Two bosons in a row of four wells, in one dimension

Two bosons (ħ = m = 1) move in the continuum on the whole line, in the potential v(x) = −3 exp(−(x + 4.5)²) − 2 exp(−(x + 1.5)²) − 2.5 exp(−(x − 1.5)²) − 2 exp(−(x − 4.5)²). They have the Gaussian repulsion w(r) = 4 exp(−r²). E is the lowest level, and E′ the second level.

Bounds, including those on v, orbital energies and Onsager's cost, are rounded outwards (lower ones down, upper ones up). Gaps come from the printed numbers.

Cutting the line at ±10 with Neumann conditions can only lower E, and v ≥ −0.001 outside. With one or two particles out there, their repulsion dropped and the rest bounded as below, the energy is at least −1.973 − 0.001 = −1.974 or −2 × 0.001 = −0.002. So a lower bound for |x| < 10 holds on the whole line, up to −1.974.

Inside the cuts, orbitals 1 to 3 have energies of at least −1.973, −1.599, −1.218. Dropping w gives E ≥ −2 × 1.973 = −3.946.

Onsager: w is positive definite, so the two particles with countercharges 0.5, 0.3, 0.4 and 0.2 at −4.5, −1.5, 1.5 and 4.5 have energy ≥ 0, self-terms included. In place of their repulsion, v gains 0.5w(|x + 4.5|) + 0.3w(|x + 1.5|) + 0.4w(|x − 1.5|) + 0.2w(|x − 4.5|), at a cost of ½(2 + 0.5² + 0.3² + 0.4² + 0.2²)w(0) + 0.35w(3) + 0.26w(6) + 0.1w(9) ≤ 5.081. The new levels inside the cuts give E ≥ −2 × 0.642 − 5.081 = −6.365, worse than dropping w.

A preliminary trial state gives E ≤ −3.57. Bazley's inequality w ≥ P[P(w + c)⁻¹P]⁻¹P − c holds for any projection P and shift c > 0. If P keeps the orbital products with energy under the cutoff −3.57 + c, all others stay at or above −3.57, and a finite matrix gives the bound. For the orbitals (1,1) alone, ⟨w⟩ ≈ 2.676 would become 1/0.5086 − 0.3 ≈ 1.666 at c = 0.3. The cutoff −3.27 keeps (1,1) and (1,2), where 1/(w + 0.3) ≈ [[0.509, −0.040], [−0.040, 3.330]]. From unrounded entries and orbital energies, H becomes [[−2.277, 0.023], [0.023, −3.571]], which gives −3.572. The final trial state's main configurations in the first eight orbitals have these uncertified weights.
orbitals | energy | in that matrix's lowest state | in the final trial state
(1,2) | −1.973 − 1.599 = −3.572 | 0.9997 | 0.9995
(1,1) | −2 × 1.973 = −3.946 | 0.0003 | 0.0003
all others | – | under 0.0005 | 0.0002

Rayleigh–Ritz with walls at ±10 gives upper bounds, and gaps are relative to w's effect, 0.375.
c | cutoff | Neumann states | lower | upper | gap | time
0.3 | −3.27 | 2 | −3.57127 | −3.57052 | 0.20% | 50 ms
1.5 | −2.07 | 12 | −3.571077 | −3.570990 | 0.023% | 40 ms
3 | −0.57 | 44 | −3.571056 | −3.571039 | 0.0045% | 60 ms
So −3.571056 ≤ E ≤ −3.571039. Removing one particle leaves one particle in [−1.97244, −1.97243], costing 1.598599 to 1.598626.

The same method encloses the other states.
state | bound without w (inside the cuts) | main orbitals and weight | lower | upper | minus E
second level | −3.572 | (1,3), 66% | −3.171790 | −3.171778 | [0.399249, 0.399278]
third level | −3.198 | (1,4), 66% | −3.1247365 | −3.1247339 | [0.4463025, 0.4463221]

Other repulsions give:
w | E | E′ − E
0.4 exp(−r²) | [−3.68314, −3.68313] | [0.11199, 0.11202]
exp(−r²) | [−3.57146, −3.57145] | [0.24232, 0.24234]
2 exp(−r²) | [−3.57125, −3.57124] | [0.39147, 0.39149]
6 exp(−r²) | [−3.57092, −3.57091] | [0.40090, 0.40092]